A particle in a wavy disc with the harmonic 3

A hard wall follows (1.5ρ cos t, ρ sin t), with ρ = 1 + 0.1 cos 3t. Bound the lowest eigenvalue λ of the continuum −∇² inside.

Bounds, including those on the sums u and v, are rounded outwards (lower ones down, upper ones up). Percentages come from the printed bounds.

The area is 1.5075π, so Faber–Krahn gives λ ≥ 3.836. In polar coordinates, these two sums solve −∇²ψ = k²ψ exactly, for k = 2.03 and 2.09:

u = J₀(2.03r) − 0.16 J₁(2.03r) cos θ + 0.57 J₂(2.03r) cos 2θ + 0.47 J₃(2.03r) cos 3θ
v = J₀(2.09r) − 0.17 J₁(2.09r) cos θ + 0.5 J₂(2.09r) cos 2θ + 0.43 J₃(2.09r) cos 3θ

Along the part of the wall that symmetry doesn't repeat, with each term rounded to three decimals and left out if that gives zero:

t | r, θ | u on the wall | v on the wall
0° | 1.650, 0.0° | −0.355 − 0.032 + 0.270 + 0.172 = 0.055 | −0.372 − 0.027 + 0.232 + 0.163 = −0.004
15° | 1.576, 10.1° | −0.320 − 0.041 + 0.259 + 0.139 = 0.037 | −0.343 − 0.037 + 0.224 + 0.133 = −0.023
30° | 1.392, 21.1° | −0.195 − 0.060 + 0.203 + 0.059 = 0.007 | −0.228 − 0.059 + 0.179 + 0.057 = −0.051
45° | 1.185, 33.7° | −0.069 + 0.095 − 0.018 = 0.008 | −0.036 − 0.071 + 0.085 − 0.018 = −0.040
60° | 1.031, 49.1° | 0.171 − 0.060 − 0.030 − 0.057 = 0.024 | 0.136 − 0.063 − 0.028 − 0.056 = −0.011
75° | 0.967, 68.1° | 0.245 − 0.035 − 0.142 − 0.053 = 0.015 | 0.211 − 0.036 − 0.129 − 0.052 = −0.006
90° | 1.000, 90.0° | 0.207 − 0.205 = 0.002 | 0.172 − 0.186 = −0.014
105° | 1.115, 111.9° | 0.076 + 0.033 − 0.167 + 0.074 = 0.016 | 0.040 + 0.034 − 0.151 + 0.073 = −0.004
120° | 1.260, 130.9° | −0.077 + 0.051 − 0.037 + 0.090 = 0.027 | −0.113 + 0.051 − 0.033 + 0.087 = −0.008
135° | 1.365, 146.3° | −0.173 + 0.056 + 0.104 + 0.024 = 0.011 | −0.206 + 0.055 + 0.092 + 0.023 = −0.036
150° | 1.392, 158.9° | −0.195 + 0.060 + 0.203 − 0.059 = 0.009 | −0.228 + 0.059 + 0.179 − 0.057 = −0.047
165° | 1.368, 169.9° | −0.175 + 0.066 + 0.255 − 0.109 = 0.037 | −0.208 + 0.065 + 0.226 − 0.105 = −0.022
180° | 1.350, 180.0° | −0.160 + 0.069 + 0.270 − 0.123 = 0.056 | −0.194 + 0.068 + 0.240 − 0.119 = −0.005

A fine grid with a bound on the second derivative proves u ≥ 0.0016 and v ≤ −0.0019 on the whole wall. As v(0) = 1, a nodal domain of v lies inside, so λ ≤ 2.09² = 4.3681. If u were negative somewhere inside, that nodal domain would have the level 2.03², and so by Faber–Krahn an area of at least 1.403π. For r ≤ 0.35, |Jₘ(x)| ≤ (x/2)ᵐ/m! gives u ≥ J₀(0.7105) − 0.097 > 0. The remaining area 1.385π is too small. So u is positive, and by Barta λ ≥ 2.03² = 4.1209. Linear programs for the coefficients, which must leave a margin for the gaps in the grid, give:

highest order | lower | upper | gap/upper | time
0 | 2.12 | 6.20 | 66% | 0.2 s
1 | 2.49 | 5.79 | 57% | 0.3 s
2 | 3.60 | 4.87 | 26% | 0.4 s
4 | 4.14 | 4.34 | 4.6% | 0.7 s
7 | 4.211 | 4.263 | 1.2% | 1.0 s
11 | 4.229 | 4.245 | 0.38% | 1.4 s
17 | 4.2359 | 4.2386 | 0.064% | 1.9 s

The best lower bound, 4.2359, beats Faber–Krahn by 10%.